Closed-form bounds for a C₁₄H₁₄ non-Kekulé diradical with one hexagon in the Hubbard model

The molecule is C₁₄H₁₄, with the SMILES [CH2]C(=C)C=C(C([CH2])=C)c1ccccc1. Its 14 carbons, numbered in that order, have one π orbital each, and the 14 bonds are 1–2–3, 4–5–6–7, 9–10–11–12–13–14, 2–4, 5–9, 6–8 and 9–14. The Hamiltonian is H = −t Σ hᵢⱼ + U Σ nᵢ↑nᵢ↓, where hᵢⱼ = Σσ (c†ᵢσ cⱼσ + h.c.) hops along a bond. Here t = 1 and U = 4, so energies are in units of t.

We bracket E₀, the lowest energy of this finite lattice model with 14 π electrons, from the bond graph and its spectrum. Working figures are rounded, while bounds come from interval arithmetic.

Bounds are rounded outwards (lower ones down, upper ones up), and working figures to the nearest. Gaps and percentages come from the printed bounds.

The graph is bipartite, with the seven atoms 1, 3, 4, 6, 9, 11 and 13 on one sublattice and seven on the other, so by Lieb's theorem the ground state has spin 0. Its adjacency matrix A has two zero eigenvalues, and the others are ±x, where y = x² solves y⁶ − 14y⁵ + 73y⁴ − 178y³ + 208y² − 106y + 16 = 0. So x = 2.2945, 1.8809, 1.6276, 1.1396, 1 and 0.4997. Dropping the repulsion gives E₀ ≥ −2Σx ≥ −16.885.

At half filling the repulsion equals 2Σ(nᵢ − 1)². Give each atom all of its repulsion and half of each hop. Its d neighbours act as one orbital with hopping √d/2, so that star's lowest energy is 1 − √(1 + d). With four of degree 1, six of degree 2 and four of degree 3, E₀ ≥ −4×0.4143 − 6×0.7321 − 4×1.0000 = −10.0498.

Langer and Mattis's bound splits H − 14 by spin, into two copies of Tσ + Σsᵢ(nᵢσ − ½), where Tσ is one spin's hopping and sᵢ = 2nᵢ,−σ − 1 = ±1 is conserved. With s the diagonal matrix of those signs, each is at least −½tr√(A² + 1 − (As + sA)). Changing sign on one sublattice reverses only the last term, so by concavity it can be dropped:
E₀ ≥ 14 − tr√(A² + 1) ≈ 14 − 2(2.5029 + 2.1302 + 1.9103 + 1.5161 + 1.4142 + 1.1179) − 2×1 = −9.1832, and the certified bound is E₀ ≥ −9.184.

For upper bounds, let the two spins fill the negative levels of −A with opposite staggered potentials ±Δ. At Δ = 1.6, with ω = √(x² + Δ²), each eigenvalue ±x contributes −x²/ω to the hopping energy and Δ/ω to the total staggered moment.

x | eigenvalues | ω | x²/ω | Δ/ω
2.2945 | 2 | 2.7973 | 1.8821 | 0.5720
1.8809 | 2 | 2.4694 | 1.4326 | 0.6479
1.6276 | 2 | 2.2823 | 1.1607 | 0.7010
1.1396 | 2 | 1.9644 | 0.6611 | 0.8145
1.0000 | 2 | 1.8868 | 0.5300 | 0.8480
0.4997 | 2 | 1.6762 | 0.1490 | 0.9545
0.0000 | 2 | 1.6000 | 0.0000 | 1.0000

The hopping energy is −11.6310, and the moment per atom is m = 0.79113. Each atom's double occupancy is (1 − mᵢ²)/4, and uneven moments only lower the total, so this spin-density wave's repulsion is at most 14(1 − m²) ≈ 5.2376, and E₀ ≤ −6.393. A self-consistent unrestricted determinant reaches −6.472, with |n↑ − n↓| = 0.89 (1, 3, 7, 8), 0.78 (4), 0.77 (10, 14), 0.76 (11, 12, 13), 0.69 (5), 0.68 (6, 9) and 0.67 (2) on the atoms in brackets.

A product of singlets puts the six-electron ground state on the hexagon {9, 10, 11, 12, 13, 14} (at most −3.6687) and the two-electron one on 2–3, 4–5 and 6–8 (2 − √8 = −0.8284 each), and leaves one electron on each of atoms 1 and 7. The other five bonds average to zero, so E₀ ≤ −6.153.

With the unrestricted determinant, −9.184 ≤ E₀ ≤ −6.472, a gap of 42% of that state's binding energy from separate atoms. The ground state is also a trial state at any other U′, with energy E₀ + (U′ − 4)D, where D = Σ⟨nᵢ↑nᵢ↓⟩. Langer and Mattis's bound is −15.470 at U′ = 0.5 and −4.002 at U′ = 13, so (−4.002 + 6.472)/9 ≤ D ≤ (−6.472 + 15.470)/3.5. The mean double occupancy D/14 therefore lies between 0.019 and 0.184.